Entropy of a four-state model with anisotropic exclusions on the square lattice

Each site of the infinite square lattice is in one of the states a, b, c, d. Neighbours along x must form one of the pairs ab, ac, ad, and neighbours along y may not form the pairs ac, ad, cd or dd, in either order. All allowed configurations have weight 1. Bound κ = lim Z^(1/N), where Z sums these weights on a rectangle of N sites with free boundaries. The entropy per site is ln κ.

Bounds are rounded outwards (lower ones down, upper ones up). Gaps and percentages come from the printed numbers.

Let λₙ and μₙ be the growth factors of Z per row on an open strip and on a cylinder, with rows of n sites along y. Building Z column by column instead uses a matrix S that is symmetric, because the weights are mirror symmetric. Rayleigh's principle for S, with half of a strip as trial vector, gives κ^(n−m) ≥ λₙ/λₘ for odd m < n, and tr Sⁿ gives κⁿ ≤ μₙ for even n (Calkin–Wilf).

Each growth factor is the top eigenvalue of a transfer matrix T. Rows equivalent under spatial symmetry form one class, as do those joined by a slash, which continue alike. Entry (i, j) sums the weights of all rows of class j that can follow one of class i. Rows that are forbidden, or that nothing can follow, are left out.

Strip of 1, on a, b/c/d: T = [0 3; 1 0], so λ₁ = √3 ≈ 1.7321.
Strip of 2, on aa, ab, bb/bc/bd/cc: T = [0 0 6; 0 1 0; 1 0 0] has the characteristic factor x² − 6, so λ₂ = √6 ≈ 2.4495. Closing it changes nothing, so μ₂ = λ₂.
Strip of 3, on aaa, aab, aba, abb/abc/abd, bab, bbb/bbc/bbd/bcb/bcc/bdb/cbc/cbd/ccc/dbd: T = [0 0 0 0 0 14; 0 0 0 3 0 0; 0 0 0 0 1 0; 0 1 0 0 0 0; 0 0 1 0 0 0; 1 0 0 0 0 0] has the characteristic factor x² − 14, so λ₃ = √14 ≈ 3.7417.
Cylinder of 3, on aaa, aab, abb, bbb/bbc/bbd/bcc/ccc: T = [0 0 0 11; 0 0 1 0; 0 1 0 0; 1 0 0 0] has the characteristic factor x² − 11, so μ₃ = √11 ≈ 3.3166.
Strip of 4, on aaaa, aaab, aaba, aabb/aabc/aabd, abab, abba, abbb/abbc/abbd/abcb/abcc/abdb, baab, babb/babc/babd, bbbb/bbbc/bbbd/bbcb/bbcc/bbdb/bcbc/bcbd/bccb/bccc/bdbc/bdbd/cbbc/cbbd/cbcc/ccbd/cccc/dbbd: T = [0 0 0 0 0 0 0 0 0 31; 0 0 0 0 0 0 6 0 0 0; 0 0 0 0 0 0 0 0 3 0; 0 0 0 3 0 0 0 0 0 0; 0 0 0 0 1 0 0 0 0 0; 0 0 0 0 0 0 0 1 0 0; 0 1 0 0 0 0 0 0 0 0; 0 0 0 0 0 1 0 0 0 0; 0 0 1 0 0 0 0 0 0 0; 1 0 0 0 0 0 0 0 0 0] has the characteristic factor x² − 31, so λ₄ = √31 ≈ 5.5678.
Cylinder of 4, on aaaa, aaab, aabb, abab, abbb/abcb/abdb, bbbb/bbbc/bbbd/bbcc/bcbc/bcbd/bccc/bdbd/cccc: T = [0 0 0 0 0 26; 0 0 0 0 3 0; 0 0 1 0 0 0; 0 0 0 1 0 0; 0 1 0 0 0 0; 1 0 0 0 0 0] has the characteristic factor x² − 26, so μ₄ = √26 ≈ 5.0990.

Each eigenvalue lies between a Rayleigh quotient and the largest ratio (Tv)ᵢ/vᵢ of a positive vector (Collatz–Wielandt), and what follows uses those enclosures unrounded, or the exact values. The table takes the best m, and gives the least gap so far in ln κ over the entropy, Δ ≈ 0.405 per site. The time at n = 5 includes finding μ₅.
n | m | κ ≥ | κ ≤ | gap/Δ | time
2 | 1 | 1.4142 | 1.5651 | 25% | <0.01 s
3 | 1 | 1.4697 | – | 16% | <0.01 s
4 | 3 | 1.4880 | 1.5027 | 2.4% | <0.01 s
5 | 3 | 1.4953 | – | 1.2% | 0.01 s
6 | 5 | 1.4976 | 1.4993 | 0.28% | 0.06 s
7 | 5 | 1.49854 | – | 0.13% | 0.06 s
8 | 7 | 1.498819 | 1.499019 | 0.033% | 2 s
9 | 7 | 1.498936 | – | 0.014% | 2 s

Parity matters here: λ₃/λ₂ = 1.528 exceeds κ and μ₃^(1/3) = 1.4913 is below κ. Strips and cylinders with rows along x give 1.487 ≤ κ ≤ 1.503 up to n = 6.

Altogether 1.498936 ≤ κ ≤ 1.499019, so 0.404755 ≤ ln κ ≤ 0.404811. Averaging each interaction independently, like Pauling, gives κ ≈ 4 × 9/16 × 3/8 = 0.84375, whose logarithm lies 142% of Δ below the lower bound.